Onsager's lower bound for Nh⁴¹⁺

The nihonium ion Nh⁴¹⁺ has 72 electrons and a fixed nucleus, with H = Σᵢ(−½∇ᵢ² − 113/rᵢ) + W (continuum, nonrelativistic, atomic units), where W sums 1/rᵢⱼ over 2556 pairs. Bound its lowest energy E by replacing W with a one-electron potential.

Bounds are rounded outwards (lower ones down, upper ones up). Gaps and percentages come from the printed numbers.

The Hartree–Fock determinant [Xe] 4f¹⁴ 5d⁴ ⁵D gives E ≤ −40968. Its repulsion, 11236, is a spherical Hartree energy of 11780 less X = 544 for exchange and self-interaction. Dropping W leaves hydrogenic shells with 2, 8, 18, 32 and 12 electrons, so E ≥ −113²(2/2 + 8/8 + 18/18 + 32/32 + 12/50) ≥ −54141.

Smear each electron into a unit cloud ∝ exp(−|x − xᵢ|²/s²). By Newton's theorem two clouds repel by at most 1/rᵢⱼ, and the 72 clouds minus any screening charge σ have positive Coulomb energy, a square that we drop. If σ is a sum of Gaussians with charges q and radii a,

W ≥ Σᵢu(rᵢ) − D,  u(r) = Σq erf(r/√(a² + s²))/r − 1/(√(2π)s),  D = ΣΣqq′/√(π(a² + a′²)).

The electrons are now independent, so E is at least the sum of the 72 lowest levels of −½∇² − 113/r + u, less D. One Gaussian, with q = 62.6, a = 0.15 and s = 0.039, makes u = 62.6 erf(r/√0.024021)/r − 1/(0.039√(2π)) and D = 62.6²/(0.15√(2π)) ≤ 10422.40. Sturm counts bound the levels from below, per electron: 1s² −5940.46, 2s² −1170.33, 2p⁶ −1164.86, 3s² −348.77, 3p⁶ −339.78, 3d¹⁰ −320.30, 4s² −146.71, 4p⁶ −140.43, 4d¹⁰ −126.81, 4f¹⁴ −102.86, 5s² −86.68, 5p⁶ −83.72, 5d⁴ −77.67, so E ≥ −31980.46 − 10422.40 ≥ −42403.

Mean radii run from 0.013 to 0.52, so let each electron take, at each r, the allowed s that makes u largest. Each row refits the parameters (the first four rows start from the later ones), and its gap is measured from −40968.

Gaussians in σ | total charge | allowed widths | E ≥ | gap | gap/X | seconds
1 | 62.6 | 0.039 | −42403 | 1435 | 2.64 | 1
4 | 72.1 | 0.032 | −41954 | 986 | 1.81 | 0.7
4 | 72 | 0.019, 0.058 | −41652 | 684 | 1.26 | 0.7
5 | 72 | 0.015, 0.034, 0.078 | −41575 | 607 | 1.12 | 0.7
1 | 61 | all | −42153 | 1185 | 2.18 | 0.4
2 | 68.9 | all | −41555 | 587 | 1.08 | 0.6
3 | 70.5 | all | −41503 | 535 | 0.983 | 2
4 | 71.7 | all | −41495 | 527 | 0.969 | 2
5 | 71.9 | all | −41493 | 525 | 0.965 | 3

Of the first row's gap, more Gaussians alone remove 31%, free widths alone 17%, and both 63%.

With the single width 0.032, (q, a) = (5.2, 0.039), (13.9, 0.077), (33, 0.19), (20, 0.39) gives D ≤ 11246.47 and, per electron, the lower bounds 1s² −5847.51, 2s² −1116.06, 2p⁶ −1100.84, 3s² −341.79, 3p⁶ −329.91, 3d¹⁰ −303.31, 4s² −137.76, 4p⁶ −131.41, 4d¹⁰ −118.27, 4f¹⁴ −99.18, 5s² −74.75, 5p⁶ −71.74, 5d⁴ −65.81, so E ≥ −30706.70 − 11246.47 ≥ −41954.

The last row's (q, a) = (1.5, 0.012), (5, 0.033), (14.2, 0.08), (34.2, 0.2), (17, 0.42) gives D ≤ 11582.33 (the unrounded sum of self-energies near 74.8, 302, 1006, 2333, 275 and cross terms near 241, 297, 289, 68.5, 926, 952, 228, 2544, 637, 1410). At a few radii, with one term for each Gaussian and the smeared electron's self-energy last, adding the terms as rounded:

r | best s | u(r) | screened charge 113 − ru
0.01 | 0.0094 | 97 + 160 + 198 + 193 + 46 − 42 = 652 | 106.5
0.02 | 0.012 | 68 + 145 + 194 + 192 + 46 − 33 = 612 | 100.8
0.05 | 0.021 | 29.9 + 92.9 + 172.5 + 188.0 + 45.4 − 19.0 = 509.7 | 87.5
0.1 | 0.033 | 15.0 + 49.9 + 127.5 + 176.0 + 44.7 − 12.1 = 401.0 | 72.9
0.2 | 0.057 | 7.5 + 25.0 + 70.7 + 141.3 + 42.1 − 7.0 = 279.6 | 57.1
0.5 | 0.15 | 3.00 + 10.00 + 28.40 + 68.08 + 30.16 − 2.66 = 136.98 | 44.5
1 | 0.38 | 1.50 + 5.00 + 14.20 + 34.17 + 16.79 − 1.05 = 70.61 | 42.4

Its lowest levels, beside those of the bare nucleus:

subshell | electrons | −113²/2n² | level ≥ | running sum
1s | 2 | −6385 | −5747.96 | −11495.92
2s | 2 | −1596 | −1090.80 | −13677.52
2p | 6 | −1596 | −1066.08 | −20074.00
3s | 2 | −709 | −336.17 | −20746.34
3p | 6 | −709 | −323.13 | −22685.12
3d | 10 | −709 | −298.20 | −25667.12
4s | 2 | −399 | −132.41 | −25931.94
4p | 6 | −399 | −125.85 | −26687.04
4d | 10 | −399 | −113.39 | −27820.94
4f | 14 | −399 | −95.97 | −29164.52
5s | 2 | −255 | −66.72 | −29297.96
5p | 6 | −255 | −63.59 | −29679.50
5d | 4 | −255 | −57.78 | −29910.62

So E ≥ −29910.62 − 11582.33 ≥ −41493, and the gap of 525 is 1.3% of the upper bound's size and 4.7% of the repulsion. Deleting each Gaussian in turn, without refitting, costs 68, 350, 1255, 2660 and 287.

Evaluating each step in the determinant splits the gap (uncertified):

source | first row | last row
smearing | 620 | 229
square: clouds about their spherical mean | 387 | 292
square: that mean minus σ | 369 | 1
the rest: orbital relaxation, mesh and rounding | 59 | 3

The hole energy, u minus the potential of σ, stands in for exchange. Per electron:

orbital | ⟨r⟩ | s there | exchange | hole energy | ratio
1s | 0.013 | 0.010 | −40.0 | −61.6 | 1.5
2s | 0.055 | 0.022 | −17.0 | −29.5 | 1.7
2p | 0.047 | 0.020 | −17.0 | −32.7 | 1.9
3s | 0.14 | 0.043 | −9.03 | −16.3 | 1.8
3p | 0.13 | 0.040 | −8.90 | −17.2 | 1.9
3d | 0.11 | 0.036 | −8.78 | −18.2 | 2.1
4s | 0.28 | 0.076 | −5.00 | −9.12 | 1.8
4p | 0.27 | 0.074 | −4.84 | −9.34 | 1.9
4d | 0.26 | 0.071 | −4.57 | −9.53 | 2.1
4f | 0.24 | 0.066 | −4.23 | −9.72 | 2.3
5s | 0.50 | 0.15 | −2.28 | −4.72 | 2.1
5p | 0.51 | 0.16 | −2.06 | −4.71 | 2.3
5d | 0.52 | 0.16 | −1.98 | −4.63 | 2.3

Summed over the determinant's electrons, hole energies overshoot exchange by 43, 119, 159, 162 and 31 in shells n = 1, 2, 3, 4 and 5. The gap is 9.3 times the 5d orbital's binding energy, 56.2, far too coarse for ionization energies.